Testing whether energies add for a soft Coulomb potential on the line

(a) A particle on the line has H = −d²/dx² + V with V = −1/√(1 + x²) − 10/(1 + x²)^(3/2) (ħ²/2m = 1). E₀ is its lowest energy. The ground state has no node, so work among even states. Put y = 1/√(1 + x²) ∈ (0, 1], so that y′ = −xy³, x² = 1/y² − 1 and V = −y − 10y³. Let e₁ and e₂ be the corresponding energies with V replaced by V₁ = −10y³ and by V₂ = −y. Prove or refute the claim E₀ ≥ e₁ + e₂.
(b) A particle on the line has H = −d²/dx² + V with V = −1/√(1 + x²) − 10/(1 + x²)^(3/2) (ħ²/2m = 1). E₀ is its lowest energy among odd states. Writing ψ = xf(|x|) makes f a radial function in 3 dimensions, with ∇²f = f″ + 2f′/x and weight x². Below, x stands for |x|. Put y = 1/√(1 + x²) ∈ (0, 1], so that y′ = −xy³, x² = 1/y² − 1 and V = −y − 10y³. Let e₁ and e₂ be the corresponding energies with V replaced by V₁ = −10y³ and by V₂ = −y. Prove or refute the claim E₀ ≥ e₁ + e₂.

Bounds are rounded outwards (lower ones down, upper ones up). Percentages and bounds on e₁ + e₂ come from the rounded numbers as printed.

(a) Adding the two Hamiltonians counts the kinetic energy twice, so the claim is not automatic. For real W(x), integrating ‖ψ′ + Wψ‖² by parts gives H = A†A + U, with A = d/dx + W and U = V + W′ − W². As A†A ≥ 0, H ≥ inf U, and a number lies under U if the difference can be written with no negative term.

For V₁. With W = x(ay + by²), U = −a² − 2aby + (a² − b² − b)y² + (2ab + a − 10)y³ + (b² + 2b)y⁴, and inf U is largest near a = 2.52 and b = 0.564. For W = x(5y/2 + 3y²/5),
  W′ = −3y²/5 + 5y³/2 + 6y⁴/5 and W² = 25/4 + 3y − 589y²/100 − 3y³ − 9y⁴/25
  U = −25/4 − 3y + 529y²/100 − 9y³/2 + 39y⁴/25
  U + 111/16 = 11/16 − 3y + 529y²/100 − 9y³/2 + 39y⁴/25 = (y − 3/4)²[(39/25)(y − 9/13)² + 2209/5200] + (179/6400 − 21y/800) ≥ 0
so e₁ ≥ −111/16 > −6.94.

For V₂. With W = axy, U = −a² − y + a²y² + ay³, and inf U is largest near a = 0.439. For W = xy/2,
  W′ = y³/2 and W² = 1/4 − y²/4
  U = −1/4 − y + y²/4 + y³/2
  U + 2/3 = 5/12 − y + y²/4 + y³/2 = (y − 2/3)²(11/12 + y/2) + 1/108 ≥ 0
so e₂ ≥ −2/3 > −0.67.

For V. Take ψ = φ = y^(7/2), so that ψ′/φ = −7xy²/2. Averaging over the normalized φ², ⟨yⁿ⁺²⟩/⟨yⁿ⟩ = (n + 6)/(n + 7) and ⟨y⟩ = 75π/256 (a ratio of beta functions), so ⟨y⟩ = 75π/256, ⟨y²⟩ = 6/7, ⟨y³⟩ = 525π/2048 and ⟨y⁴⟩ = 16/21. Then
  kinetic = ⟨49y²/4 − 49y⁴/4⟩ = 21/2 − 28/3 = 7/6
  potential = ⟨−y − 10y³⟩ = −75π/256 − 2625π/1024 = −2925π/1024
and E₀ ≤ 7/6 − 2925π/1024 < −7.80.

So E₀ ≤ −7.80 < −7.61 ≤ e₁ + e₂, and the claim is false. Numerically (uncertified) e₁ ≈ −6.913, e₂ ≈ −0.588 and E₀ ≈ −7.839, so the sum is off by 11% of the zero-point energy (3.16).

(b) For real W(x), integrating ‖f′ + Wf‖² by parts gives H = A†A + U, with A = d/dx + W and U = V + div W − W², where div W = W′ + 2W/x.

For V₁. With W = x(ay + by²), U = −a² + (2a − 2ab)y + (a² − b² + b)y² + (2ab + a − 10)y³ + (b² + 2b)y⁴, and inf U is largest near a = 1.54 and b = 1.04. For W = x(3y/2 + 11y²/10),
  div W = 3y + 11y²/10 + 3y³/2 + 11y⁴/5 and W² = 9/4 + 33y/10 − 26y²/25 − 33y³/10 − 121y⁴/100
  U = −9/4 − 3y/10 + 107y²/50 − 26y³/5 + 341y⁴/100
  U + 12/5 = (341/100)y²(y − 260/341)² + (3/20)(y − 1)² + 259y²/34100 ≥ 0
so e₁ ≥ −12/5 = −2.4.

For V₂. With W = axy, U = −a² + (2a − 1)y + a²y² + ay³, and inf U is largest near a = 0.388. For W = xy/3,
  div W = 2y/3 + y³/3 and W² = 1/9 − y²/9
  U = −1/9 − y/3 + y²/9 + y³/3
  U + 2/9 = 1/9 − y/3 + y²/9 + y³/3 = (y − 1/2)²(4/9 + y/3) + y/36 ≥ 0
so e₂ ≥ −2/9 > −0.23.

For V. Take f = φ = y⁴, so that f′/φ = −4xy². Averaging over the normalized φ², ⟨yⁿ⁺²⟩/⟨yⁿ⟩ = (n + 5)/(n + 8) and ⟨y⟩ = 256/(105π) (a ratio of beta functions), so ⟨y⟩ = 256/(105π), ⟨y²⟩ = 5/8, ⟨y³⟩ = 512/(315π) and ⟨y⁴⟩ = 7/16. Then
  kinetic = ⟨16y² − 16y⁴⟩ = 10 − 7 = 3
  potential = ⟨−y − 10y³⟩ = −256/(105π) − 1024/(63π) = −5888/(315π)
and E₀ ≤ 3 − 5888/(315π) < −2.94.

So E₀ ≤ −2.94 < −2.63 ≤ e₁ + e₂, and the claim is false. Numerically (uncertified) e₁ ≈ −2.348, e₂ ≈ −0.179 and E₀ ≈ −3.093, so the sum is off by 18% of the binding energy.